Glauber dynamics of the Ising model with mixed couplings on the ruby lattice 3.4.6.4

Every site of the ruby lattice 3.4.6.4 (each site has 2 hexagon bonds and 2 triangle bonds) has a spin + or −. A configuration's weight has a factor 5/4 per hexagon bond with equal spins and 1/3 per triangle bond with equal spins. At rate 1 each site is redrawn given the rest. Bound the generator's least nonzero decay rate Δ, for all large periodic systems whose sides are multiples of 6 cells.

All bounds and ranges are rounded outwards (lower limits down, upper ones up). The percentage width comes from the printed bounds.

Dobrushin's bound. A one-site difference between two coupled copies heals at rate 1. It spreads to a neighbour no faster than its influence, the total variation by which it changes that neighbour's law. So Δ ≥ 1 − Σ influence. Throughout, outside neighbours are treated as independent, even if shared or adjacent, which only adds cases. A site's law, as one neighbour (the partner) changes, with one row for each value of its odds:
other neighbours | odds +:− without the partner | P(+) if the partner is +, − | influence
hexagon bond:
hexagon +, triangle ++ | 5:36 | 25/169, 1/10 | 81/1690
hexagon +, triangle +− | 5:4 | 25/41, 1/2 | 9/82
hexagon +, triangle −− | 45:4 | 225/241, 9/10 | 81/2410
hexagon −, triangle ++ | 4:45 | 1/10, 16/241 | 81/2410
hexagon −, triangle +− | 4:5 | 1/2, 16/41 | 9/82
hexagon −, triangle −− | 36:5 | 9/10, 144/169 | 81/1690
triangle bond:
hexagon ++, triangle + | 25:48 | 25/169, 25/41 | 3200/6929
hexagon ++, triangle − | 75:16 | 25/41, 225/241 | 3200/9881
hexagon +−, triangle + | 1:3 | 1/10, 1/2 | 2/5
hexagon +−, triangle − | 3:1 | 1/2, 9/10 | 2/5
hexagon −−, triangle + | 16:75 | 16/241, 16/41 | 3200/9881
hexagon −−, triangle − | 48:25 | 16/41, 144/169 | 3200/6929
With the largest influences rounded up, 1 − (2·9/82 + 2·0.4619) is about −0.14, so it fails.

Pairs. Minus the generator is a sum H of projectors hₓ = 1 − (conditional average over site x), which commute unless adjacent, so H² ≥ H + Σ{h,h′} over bonds. Also {h,h′} ≥ −c(h + h′), with c the two sites' maximal correlation given the rest. The largest distinct values:
bond | their odds without each other | joint weights | c²
hexagon | 5:4, 5:4 | [[25,16], [16,16]] | 144²/(41·32·41·32) = 81/6724
triangle | 25:48, 25:48 | [[625,3600], [3600,2304]] | 0.2133
So the largest c on each bond equals the largest influence, and this gains nothing on Dobrushin.

Clusters. A semidefinite program shares the products in H² among the bonds and the connected sets of k sites, so that each set's Σb{h,h′} + Σah is ≥ 0 for every boundary. Then Δ ≥ 1 − Σa, summed over the sets that contain a site.
k | shapes | boundary cases | Δ ≥ (each a constant) | Δ ≥ (each a depends on the neighbours) | unknowns in the latter | seconds
2 | 2 | 42 | fails (≈ −0.14) | none | 24 | 0.06
3 | 3 | 259 | 0.383 | 0.405 | 100 | 0.8
4 | 7 | 1645 | 0.403 | 0.419 | 273 | 32
Without the positive products of non-neighbours, k = 4 gives 0.409.

Upper bound. Δ ≤ ⟨H²⟩/⟨H⟩ for any test function. Take Σεₓuₓ, with u = 1, −1 on +, − and ε having phases in multiples of π/3 whose differences have mean cosine 1 on hexagon bonds and −1/2 on triangle bonds (averaging over the pattern's symmetric images gives every such bond that mean). With dₓ = hₓuₓ, the ratio is 1 + 2Σ_bonds Re(ε*ε′)⟨dd′⟩/Σ_sites |ε|²⟨d²⟩. Each average lies between its extremes over all boundary conditions of a surrounding patch:
patch | ⟨d²⟩ | ⟨dd′⟩ hexagon | ⟨dd′⟩ triangle | Δ ≤
8 sites (0.03 s) | 0.733 to 0.761 | −0.0658 to −0.0608 | 0.282 to 0.303 | 0.470
10 sites (0.03 s) | 0.744 to 0.758 | −0.0649 to −0.0612 | 0.29 to 0.295 | 0.456
14 sites (0.07 s) | 0.751 to 0.757 | −0.0646 to −0.0632 | 0.2933 to 0.2943 | 0.446
20 sites (2 s) | 0.7527 to 0.7537 | −0.0644 to −0.0637 | 0.2934 to 0.2941 | 0.442
Per cell, the last is 1 + (−12·0.0637 − 6·0.2934)/(6·0.7537). So 0.419 ≤ Δ ≤ 0.442, a width of 5.2% of the upper bound.